Seven quantum particles joined as a network of 10 bonds: bounds from springs

Seven distinguishable particles of mass 1 move in the three-dimensional continuum at zero total momentum. They are bonded along 12, 14, 15, 16, 23, 26, 34, 45, 46, 57, and H = Σpᵢ²/2mᵢ + Σ_bonds v(r), with ħ = 1. Bound the ground-state energy E for v = √r and v = r^(3/2).

Bounds are rounded outwards (lower ones down, upper ones up), and the constants in their formulas in the safe direction. Percentages come from the printed numbers.

If the kinetic energy is at least Σap², with each p conjugate to its bond, then E is at least the sum of the lowest levels e(a) of ap² + v. The naive split divides each particle's 1/2m equally among its bonds. Any springs kr²/2 on the bonds give a split that wastes nothing: if their ground state has ⟨r²⟩ = (3/2)D on a bond, then a = kD²/2 and p = Σₗ⟨rₗ·r⟩pₗ/⟨r²⟩ (optimized Hall–Post). In the tables D, a and e are rounded down in turn, and sums count each bond of a row. For k = 1 the normal modes' z = ω² solve z⁶ − 20z⁵ + 158z⁴ − 624z³ + 1278z² − 1250z + 427 = 0, and are 0.694, 2.05, 2.79, 3.78, 5.10, 5.59, so Σω = ΣD ≈ 10.50.
bonds | naive a | D | a
12 | 1/8 + 1/6 = 7/24 | 0.994795 | 0.494808
14 | 1/8 + 1/8 = 1/4 | 0.914206 | 0.417886
15 | 1/8 + 1/6 = 7/24 | 1.031287 | 0.531776
16 | 1/8 + 1/6 = 7/24 | 0.963156 | 0.463834
23 | 1/6 + 1/4 = 5/12 | 1.126398 | 0.634386
26 | 1/6 + 1/6 = 1/3 | 1.028251 | 0.528650
34 | 1/4 + 1/8 = 3/8 | 1.101018 | 0.606120
45 | 1/8 + 1/6 = 7/24 | 1.030580 | 0.531047
46 | 1/8 + 1/6 = 7/24 | 0.987174 | 0.487256
57 | 1/6 + 1/2 = 2/3 | 1.323825 | 0.876256

For v = √r, scaling gives e(a) ≥ 1.83339 a^(1/5). The best springs obey k ∝ 1/D^(3/4), solved by iteration (0.06 s) and rounded.
bond | naive e | e at k = 1 | tuned k | D | a | e
12 | 1.432 | 1.59273 | 0.93 | 1.03804 | 0.50105 | 1.59672
14 | 1.389 | 1.53980 | 1 | 0.93890 | 0.44076 | 1.55630
15 | 1.432 | 1.61584 | 0.9 | 1.08698 | 0.53168 | 1.61579
16 | 1.432 | 1.57227 | 0.96 | 0.99036 | 0.47079 | 1.57695
23 | 1.538 | 1.67388 | 0.82 | 1.22707 | 0.61733 | 1.66478
26 | 1.471 | 1.61394 | 0.9 | 1.07926 | 0.52416 | 1.61119
34 | 1.506 | 1.65869 | 0.84 | 1.19088 | 0.59564 | 1.65291
45 | 1.432 | 1.61540 | 0.89 | 1.09065 | 0.52933 | 1.61435
46 | 1.432 | 1.58783 | 0.94 | 1.02211 | 0.49101 | 1.59027
57 | 1.690 | 1.78558 | 0.67 | 1.60095 | 0.85861 | 1.77833
Summing over bonds gives E ≥ 14.754 (naive), 16.25596 (k = 1) and 16.25759 (tuned k). Parabolas α + 0.218 kr²/2 that touch v lie above it, so envelope theory gives Σα + (3/2)Σω ≤ 10.328 + 14.723 × √0.218, and E ≤ 17.203. A Gaussian with variances sD has ⟨H⟩ ≤ 3.6808/s + 12.680 s^(1/4), so E ≤ 16.331 at s = 1.13. Write it as exp(−ρ²/4s). Any function of this hyperradius ρ sees at most −0.81796∇² + 6.2211 √ρ in 18 dimensions, the operator that reproduces those terms, so E ≤ 16.316.
Thus 16.25759 ≤ E ≤ 16.316. Relative to the best upper bound, the three splits fall short by 9.6%, 0.37% and 0.36%, and the envelope misses by 5.4%. Tuning the springs closes 3% of the gap left at k = 1.

For v = r^(3/2), scaling gives e(a) ≥ 2.70809 a^(3/7). The best springs obey k ∝ 1/D^(1/4), solved by iteration (0.06 s) and rounded.
bond | naive e | e at k = 1 | tuned k | D | a | e
12 | 1.597 | 2.003121 | 0.98 | 1.006599 | 0.496488 | 2.006033
14 | 1.494 | 1.863199 | 1 | 0.921242 | 0.424343 | 1.875483
15 | 1.597 | 2.065942 | 0.97 | 1.046523 | 0.531177 | 2.064945
16 | 1.597 | 1.948388 | 0.99 | 0.970685 | 0.466403 | 1.953006
23 | 1.860 | 2.228217 | 0.95 | 1.152501 | 0.630922 | 2.222994
26 | 1.691 | 2.060729 | 0.97 | 1.042511 | 0.527112 | 2.058157
34 | 1.778 | 2.185113 | 0.95 | 1.125974 | 0.602213 | 2.179065
45 | 1.597 | 2.064728 | 0.97 | 1.046584 | 0.531238 | 2.065046
46 | 1.597 | 1.989961 | 0.98 | 0.997552 | 0.487603 | 1.990569
57 | 2.276 | 2.559035 | 0.9 | 1.391867 | 0.871782 | 2.553428
Summing over bonds gives E ≥ 17.084 (naive), 20.968433 (k = 1) and 20.968726 (tuned k). Parabolas α + 1.45 kr²/2 that touch v lie above it, so envelope theory gives Σα + (3/2)Σω ≤ 3.086 + 15.458 × √1.45, and E ≤ 21.700. A Gaussian with variances sD has ⟨H⟩ ≤ 3.86441/s + 22.5962 s^(3/4), so E ≤ 20.986 at s = 0.43. Functions of its hyperradius see at most −0.858758∇² + 2.61254 ρ^(3/2) in 18 dimensions, so E ≤ 20.982.
Thus 20.968726 ≤ E ≤ 20.982. Relative to the best upper bound, the three splits fall short by 19%, 0.065% and 0.063%, and the envelope misses by 3.4%. Tuning the springs closes 2% of the gap left at k = 1.